Magnetization steps of spins 1/2 on a wheel of 12 with spokes to alternate sites

All 13 sites have spin s = 1/2. H = Σ J Sᵢ·Sⱼ over 18 bonds:
J = 2 on 1–2, 1–12, 2–3, 3–4, 4–5, 5–6, 6–7, 7–8, 8–9, 9–10, 10–11, 11–12
J = 1 on 1–13, 3–13, 5–13, 7–13, 9–13, 11–13
Bound the lowest energy E(S) of each total spin. With M the total Sᶻ, which M are provably the ground state's in H − hM?

Bounds on E(S) are rounded outwards (lower ones down, upper ones up), and the largest ε is rounded up. Gaps, steps and percentages come from the printed numbers.

The polarized state has E(13/2) = 12×0.5 + 6×0.25 = 7.5. A magnon Σ uᵢS⁻ᵢ lowers this by ε if εuᵢ = Σⱼ J sⱼ(uᵢ − uⱼ). Here Σⱼ J sⱼ is 2.5 on {1,3,5,7,9,11}, 2 on {2,4,6,8,10,12} and 3 on {13}, which leads to ε(ε − 1/2)²(ε − 2)(ε − 5/2)(ε − 4)²(ε² − (9/2)ε + 4)²(ε² − (15/2)ε + 13) = 0. The largest ε is the top root of ε² − (15/2)ε + 13, just under 4.7808. Magnons are bosons whose hard cores and SᶻSᶻ repulsion (J > 0) only raise the energy, so E(13/2 − k) ≥ 7.5 − 4.7808k, and ε is the saturation field.

For S = 5/2, split H − (63/16)M into solvable pieces and their symmetry images, whose minima add up to a lower bound. S(A) sums the spins on the sites A, and a ⊗ b → c gives the sizes of two spins and of their sum. M′ is a piece's own M:
  (39/32) S₁·S₂ − (39/32)M′ is least at 1/2 ⊗ 1/2 → 0: (39/32)×(−3/4) − (39/32)×0 = −117/128 [12 images]
  (9/32) S₁·S(2,12) − (27/64)M′ is least at 1/2 ⊗ 1 → 1/2: (9/32)×(−1) − (27/64)×(1/2) = −63/128; likewise S₃·S(2,4), S₅·S(4,6), S₇·S(6,8), S₉·S(8,10) and S₁₁·S(10,12)
  (5/64) S₁·S(2,13) − (15/128)M′ is least at 1/2 ⊗ 1 → 1/2: (5/64)×(−1) − (15/128)×(1/2) = −35/256 [12 images]
  (27/64) S(1,3)·S(2,13) − (27/64)M′ is least at 1 ⊗ 1 → 0: (27/64)×(−2) − (27/64)×0 = −27/32 [6 images]
Bonds in several pieces get their full J: 39/32 + 27/64 + 9/32 + 5/64 = 2 on 1–2; 2×27/64 + 2×5/64 = 1 on 1–13 (and bonds equivalent by symmetry). The pieces' fields total 2×39/32 + 3×27/64 + 2×15/128 = 63/16 on 1…12; 6×27/64 + 12×15/128 = 63/16 on 13. The sum is −12×117/128 − 6×63/128 − 12×35/256 − 6×27/32 = −165/8, so at M = S, E(S) ≥ −165/8 + (63/16)S.

A moment bound minimizes ⟨H⟩ requiring only ⟨O†O⟩ ≥ 0 for spin polynomials O of a given degree (at degree 3, scalars and vectors on connected sites), and that S² acts as S(S+1) in the moments used. From degree 2 it also uses two facts about a sector's lowest state: ⟨[H, Sᵢ·Sⱼ×Sₖ]⟩ = 0, and ⟨[O, [H, O]]⟩ ≥ 0 for O = Σ c Sᵢ·Sⱼ. At S = 5/2 the sizes are 11 (<0.1 s), 216 (0.3 s) and 509 (0.5 s) moments. Certified bounds on E(S), with the pieces retuned for each S:
S | multiplets | magnons ≥ | pieces ≥ | degree 1 ≥ | degree 2 ≥ | degree 3 ≥ | trial ≤
11/2 | 12 | 2.719 | 2.590 | −10.182 | 2.719 | 2.719 | 2.720
9/2 | 65 | −2.062 | −2.319 | −14.063 | −1.646 | −1.531 | −1.492
7/2 | 208 | −6.843 | −6.808 | −17.232 | −5.511 | −5.356 | −5.270
5/2 | 429 | −11.624 | −10.782 | −19.692 | −8.735 | −8.535 | −8.440
3/2 | 572 | −16.404 | −13.500 | −21.448 | −10.980 | −10.833 | −10.773
1/2 | 429 | −21.185 | −13.500 | −22.501 | −12.151 | −12.106 | −12.094

Relative to the spectrum's width, about 7.5 + 12.094 = 19.594, the worst gaps to the trial energies are 46% for magnons (at S = 1/2), 14% for pieces (at S = 3/2), 66% for degree 1 (at S = 11/2), 1.5% for degree 2 (at S = 5/2) and 0.48% for degree 3 (at S = 5/2).

M = S is lowest wherever its trial energy − hS is below the lower bound − hS′ of every other spin S′. That proves these steps below saturation:
  M = 1/2 between h = 0 and −10.833 + 12.094 = 1.261
  M = 3/2 between h = −10.773 + 12.106 = 1.333 and −8.535 + 10.773 = 2.238
  M = 5/2 between h = −8.44 + 10.833 = 2.393 and −5.356 + 8.44 = 3.084
  M = 7/2 between h = −5.27 + 8.535 = 3.265 and −1.531 + 5.27 = 3.739
  M = 9/2 between h = −1.492 + 5.356 = 3.864 and 2.719 + 1.492 = 4.211
  M = 11/2 between h = 2.72 + 1.531 = 4.251 and 7.5 − 2.72 = 4.78
The widest of these, at 1/13 of the full M, spans 26% of the saturation field. The graph is bipartite, so Lieb–Mattis gives S = 1/2 at h = 0 without any numerics.